A lower bound worked in full for InH₂ with In–H1 at 2.6 Å, (3e, 4o)

The model geometry is C2v, with these bond lengths in Å: each In–H 1.77. Angle: H1–In–H2 120°. From there In–H1 is set to 2.6 Å, the pieces moving rigidly. H is the Coulomb Hamiltonian of 3 electrons in the 4 natural orbitals of a ²A′ CASSCF/def2-SVP (core potential on In) solution, with 10 inner orbitals (7 a′, 3 a″) kept full.

Orbitals (Cs labels; main atomic weights):
1 (a′): σ(In–H1); In 5s 49%, H1 1s 26%
2 (a′): σ*(In–H1); H1 1s 53%, In 5p 26%
3 (a′): σ*(In–H1); In 5p 73%, H1 1s 20%
4 (a″): In 5pπ

With E_pq = Σ_σ a†_pσ a_qσ, and leaving out the constant energy of the nuclei and inner orbitals, H = Σ h_pq E_pq + ½ Σ (pq|rs)(E_pq E_rs − δ_qr E_ps). The integrals below, rounded to whole millihartrees (mEh), define this finite model, whose lower bounds say nothing about the continuum. Those not related to them by permutation symmetry are zero.
h₁₁ = −932, h₂₂ = −832, h₃₃ = −645, h₄₄ = −639, h₁₂ = 79, h₁₃ = 15, h₂₃ = 55
(11|11) = 321, (22|22) = 345, (33|33) = 317, (44|44) = 346, (11|22) = 305, (11|33) = 305, (11|44) = 288, (22|33) = 303, (22|44) = 244, (33|44) = 273
(12|12) = 104, (13|13) = 53, (14|14) = 52, (23|23) = 86, (24|24) = 24, (34|34) = 18
(11|12) = −22, (11|13) = −12, (11|23) = −32, (12|13) = −19, (12|22) = −66, (12|23) = 85, (12|33) = −25, (12|44) = 50, (13|22) = 38, (13|23) = −17, (13|33) = −3, (13|44) = −25, (14|24) = 31, (14|34) = −12, (22|23) = −68, (23|33) = −28, (23|44) = 24, (24|34) = 1

Enclose its lowest doublet energy E by a trial state and a certificate short enough to check.

Energy bounds are rounded outwards (lower ones down, upper ones up), and floors on eigenvalues and the certificate's constant are rounded down. Gaps come from the printed energies.

The determinant Φ with occupations |2100⟩ has E₀ = 2h₁₁ + h₂₂ + (11|11) + 2(11|22) − (12|12) = −1869. These orthogonal functions have its spin:
E₃₂E₂₁Φ, with squared norm 2 and coupling to Φ h₁₃ + (11|13) + (12|23) + (13|22) = 126
E₃₁²Φ/2, with coupling to Φ (13|13) = 53, lies −2h₁₁ + 2h₃₃ − (11|11) + (33|33) − 2(11|22) + 2(22|33) + (12|12) − (23|23) = 584 above it
E₄₁²Φ/2, with coupling to Φ (14|14) = 52
E₄₁E₄₂Φ, with coupling to Φ (14|24) = 31
On Φ and these, H − E₀ has the lower triangle [0; 126, 761; 53, −120, 584; 52, −12, 18, 569; 31, 2, 0, −148, 529]. The coefficients 1, −0.17, −0.12, −0.11, −0.08 give E ≤ −1869 − 38.707/1.0907 ≤ −1904.48. Full CI, which is numerically exact, gives E ≤ −1911.260, so the correlation energy E₀ − E is 42.260 mEh.

On 3 electrons, H is a sum over pairs of K = (h + h′)/2 + v, where h and h′ act on the pair's two electrons and v is their repulsion. A doublet has on average 1.5 singlet and 1.5 triplet pairs. Each costs at least K's lowest eigenvalue for its spin (the D condition). The normalized pair 11 has 2×(−932)/2 + 321 = −611.0, and 12 has (−932 − 832)/2 + 305 ± 104. Here are K's blocks, as rounded lower triangles, each with a floor on its eigenvalues that was proved by exact elimination.
Singlet 11, 12, 13, 22, 23, 33, 44: [−611.0; 24.7, −473.0; −6.4, −23.5, −430.5; 104.0, −37.5, 120.2, −487.0; −26.9, 130.5, −2.5, −57.3, −349.5; 53.0, −24.0, 6.4, 86.0, −0.7, −328.0; 52.0, 43.8, −17.0, 24.0, 1.4, 18.0, −293.0] ≥ −695.5
Singlet 14, 24, 34: [−445.5; 120.5, −467.5; −29.5, 52.5, −351.0] ≥ −591.9
Triplet 12, 13, 23: [−681.0; 14.5, −536.5; 39.5, 31.5, −521.5] ≥ −690.6
Triplet 14, 24, 34: [−549.5; 58.5, −515.5; −5.5, 50.5, −387.0] ≥ −599.4
So E ≥ −1.5×695.5 − 1.5×690.6 ≥ −2079.2, a gap of 397% of the correlation energy.

Holes give the Q condition. The full shell has the Fock elements F₁₁ = −932 + 321 + 2×305 − 104 + 2×305 − 53 + 2×288 − 52 = 976, F₂₂ = −832 + 345 + 2×305 − 104 + 2×303 − 86 + 2×244 − 24 = 1003, F₃₃ = −645 + 317 + 2×305 − 53 + 2×303 − 86 + 2×273 − 18 = 1277, F₄₄ = −639 + 346 + 2×288 − 52 + 2×244 − 24 + 2×273 − 18 = 1223, F₁₂ = 27, F₁₃ = −47 and F₂₃ = −39, and the energy tr(h + F) = 1431. Its 5 holes have −F for h and the same repulsion, and form 4 singlet and 6 triplet pairs.
Singlet 11, 12, 13, 22, 23, 33, 44: [−167.0; −40.7, −85.8; −0.4, −41.3, −205.3; 104.0, −102.9, 120.2, −156.5; −26.9, 134.8, −48.8, −82.4, −181.0; 53.0, −24.0, 12.4, 86.0, −25.8, −321.5; 52.0, 43.8, −17.0, 24.0, 1.4, 18.0, −265.5] ≥ −372.3
Singlet 14, 24, 34: [−209.8; 74.3, −288.5; −25.3, 34.8, −334.0] ≥ −376.6
Triplet 12, 13, 23: [−293.8; −3.3, −311.3; 35.3, −14.8, −353.0] ≥ −371.9
Triplet 14, 24, 34: [−313.8; 12.3, −336.5; −1.3, 32.8, −370.0] ≥ −390.9
So E ≥ 1431 − 4×376.6 − 6×390.9 = −2420.8, a gap of 1206%.

Subtracting squares first does better. Let γ_pq = ⟨E_pq⟩ and Γ_pq,rs = Σ_στ ⟨a†_pσ a†_qτ a_sτ a_rσ⟩ = Γ_qp,sr = Γ_rs,pq in a real state, so that ⟨H⟩ = Σ h_pq γ_pq + ½ Σ (pr|qs) Γ_pq,rs. ‖B‖² is ⟨B†B⟩ summed over any spin components, P†_pq = a†_p↑a†_q↓ + a†_q↑a†_p↓ (one term if p = q), and σ_pq = a†_p σ a_q with Pauli's matrices.
s₁ = ‖P†₂₂ − 0.88P†₁₂ + 0.5P†₁₁ − 0.32P†₂₃‖² = 3.0036 − 1.0244γ₁₁ − 1.8768γ₂₂ − 0.1024γ₃₃ + 2.64γ₁₂ − 0.5632γ₁₃ + 0.64γ₂₃ + 0.125Γ₁₁,₁₁ + 0.7744Γ₁₂,₁₂ + 0.7744Γ₁₂,₂₁ + 0.5Γ₂₂,₂₂ + 0.1024Γ₂₃,₂₃ + 0.1024Γ₂₃,₃₂ − 0.88Γ₁₁,₁₂ + 0.5Γ₁₁,₂₂ − 0.32Γ₁₁,₂₃ − 1.76Γ₁₂,₂₂ + 0.5632Γ₁₂,₂₃ + 0.5632Γ₁₂,₃₂ − 0.64Γ₂₂,₂₃
s₂ = ‖E₁₂ + 0.68E₂₃ + 0.31E₃₂ + 0.22E₂₁‖² = 0.0484γ₁₁ + 1.0961γ₂₂ + 0.4624γ₃₃ + 0.2992γ₁₃ + 1.0484Γ₁₂,₂₁ + 0.5585Γ₂₃,₃₂ + 0.44Γ₁₁,₂₂ + 0.9192Γ₁₂,₂₃ + 1.4964Γ₁₃,₂₂ + 0.4216Γ₂₂,₃₃
s₃ = ‖P†₁₁ + 0.45P†₂₂ + 0.16P†₃₃ + 0.12P†₄₄‖² = 1.2425 − γ₁₁ − 0.2025γ₂₂ − 0.0256γ₃₃ − 0.0144γ₄₄ + 0.5Γ₁₁,₁₁ + 0.10125Γ₂₂,₂₂ + 0.0128Γ₃₃,₃₃ + 0.0072Γ₄₄,₄₄ + 0.45Γ₁₁,₂₂ + 0.16Γ₁₁,₃₃ + 0.12Γ₁₁,₄₄ + 0.072Γ₂₂,₃₃ + 0.054Γ₂₂,₄₄ + 0.0192Γ₃₃,₄₄
s₄ = ‖σ₁₃ + 0.4σ₁₂ − 0.19σ₂₂ − 0.12σ₃₁‖² = 0.0432γ₁₁ + 0.5883γ₂₂ + 3γ₃₃ + 2.4γ₂₃ − 0.32Γ₁₂,₁₂ − 0.16Γ₁₂,₂₁ − 2.0288Γ₁₃,₁₃ − 1.0144Γ₁₃,₃₁ − 0.1083Γ₂₂,₂₂ + 0.288Γ₁₁,₂₃ + 0.72Γ₁₁,₃₃ − 1.6Γ₁₂,₁₃ + 0.456Γ₁₂,₂₂ + 0.6688Γ₁₂,₂₃ − 0.8Γ₁₂,₃₁ + 0.3344Γ₁₂,₃₂
s₅ = ‖σ₄₄‖² = 3γ₄₄ − 3Γ₄₄,₄₄

In ⟨H⟩ − 80.5s₁ − 56.8s₂ − 52s₃ − 20.7s₄ − 14.6s₅, these coefficients change:
constant: −3.0036×80.5 − 1.2425×52 ≥ −306.4
γ₁₁: −932 + 1.0244×80.5 − 0.0484×56.8 + 52 − 0.0432×20.7 ≈ −801.18
γ₂₂: −832 + 1.8768×80.5 − 1.0961×56.8 + 0.2025×52 − 0.5883×20.7 ≈ −744.82
γ₃₃: −645 + 0.1024×80.5 − 0.4624×56.8 + 0.0256×52 − 3×20.7 ≈ −723.79
γ₄₄: −639 + 0.0144×52 − 3×14.6 ≈ −682.05
γ₁₂: 158 − 2.64×80.5 = −54.52
γ₁₃: 30 + 0.5632×80.5 − 0.2992×56.8 ≈ 58.34
γ₂₃: 110 − 0.64×80.5 − 2.4×20.7 = 8.8
Γ₁₁,₁₁: 160.5 − 0.125×80.5 − 0.5×52 ≈ 124.44
Γ₁₂,₁₂: 305 − 0.7744×80.5 + 0.32×20.7 ≈ 249.28
Γ₁₂,₂₁: 104 − 0.7744×80.5 − 1.0484×56.8 + 0.16×20.7 ≈ −14.58
Γ₁₃,₁₃: 305 + 2.0288×20.7 ≈ 347
Γ₁₃,₃₁: 53 + 1.0144×20.7 ≈ 74
Γ₂₂,₂₂: 172.5 − 0.5×80.5 − 0.10125×52 + 0.1083×20.7 ≈ 129.23
Γ₂₃,₂₃: 303 − 0.1024×80.5 ≈ 294.76
Γ₂₃,₃₂: 86 − 0.1024×80.5 − 0.5585×56.8 ≈ 46.03
Γ₃₃,₃₃: 158.5 − 0.0128×52 ≈ 157.83
Γ₄₄,₄₄: 173 − 0.0072×52 + 3×14.6 ≈ 216.43
Γ₁₁,₁₂: −44 + 0.88×80.5 = 26.84
Γ₁₁,₂₂: 104 − 0.5×80.5 − 0.44×56.8 − 0.45×52 ≈ 15.36
Γ₁₁,₂₃: −38 + 0.32×80.5 − 0.288×20.7 ≈ −18.2
Γ₁₁,₃₃: 53 − 0.16×52 − 0.72×20.7 ≈ 29.78
Γ₁₁,₄₄: 52 − 0.12×52 = 45.76
Γ₁₂,₁₃: −64 + 1.6×20.7 = −30.88
Γ₁₂,₂₂: −132 + 1.76×80.5 − 0.456×20.7 ≈ 0.24
Γ₁₂,₂₃: 170 − 0.5632×80.5 − 0.9192×56.8 − 0.6688×20.7 ≈ 58.61
Γ₁₂,₃₁: −38 + 0.8×20.7 = −21.44
Γ₁₂,₃₂: 76 − 0.5632×80.5 − 0.3344×20.7 ≈ 23.74
Γ₁₃,₂₂: 170 − 1.4964×56.8 ≈ 85
Γ₂₂,₂₃: −136 + 0.64×80.5 = −84.48
Γ₂₂,₃₃: 86 − 0.4216×56.8 − 0.072×52 ≈ 58.31
Γ₂₂,₄₄: 24 − 0.054×52 ≈ 21.19
Γ₃₃,₄₄: 18 − 0.0192×52 ≈ 17
Sharing each, unrounded, among its equal moments gives new integrals, and a new K.
Singlet 11, 12, 13, 22, 23, 33, 44: [−552.30; −0.30, −538.29; 3.66, −23.96, −341.49; 15.36, −19.11, 60.11, −486.37; −12.87, 55.76, −55.63, −56.63, −393.52; 29.78, −24.04, 16.38, 58.31, −36.49, −408.12; 45.76, 43.84, −16.97, 21.19, 1.41, 17.00, −249.20] ≥ −564.05
Singlet 14, 24, 34: [−401.62; 67.37, −445.44; −22.41, 27.20, −411.92] ≥ −507.35
Triplet 12, 13, 23: [−509.14; −2.52, −489.49; 2.85, −21.63, −485.58] ≥ −509.49
Triplet 14, 24, 34: [−505.62; 5.37, −493.44; 1.59, 25.20, −447.92] ≥ −509.53
So E ≥ −306.4 − 1.5×564.05 − 1.5×509.53 = −1916.77, a gap of 13%, and with the short trial state −1916.77 ≤ E ≤ −1904.48.

What each square buys, with the weights optimized afresh each time:
square | E ≥ with those up to it | E ≥ with all but it
s₁ | −1960.4 | −1986.9
s₂ | −1934.5 | −1955.8
s₃ | −1921.2 | −1929.1
s₄ | −1917.9 | −1920.2
s₅ | −1916.7 | −1917.9

A semidefinite program over all squares of aa, a†a† and a†a (DQG) certifies −1912.994 (a gap of 4.1%, in 0.03 s). Adding T1 and T2′, the sums of two squares of cubic operators whose three-electron terms cancel, gives −1911.261 (exact but for rounding).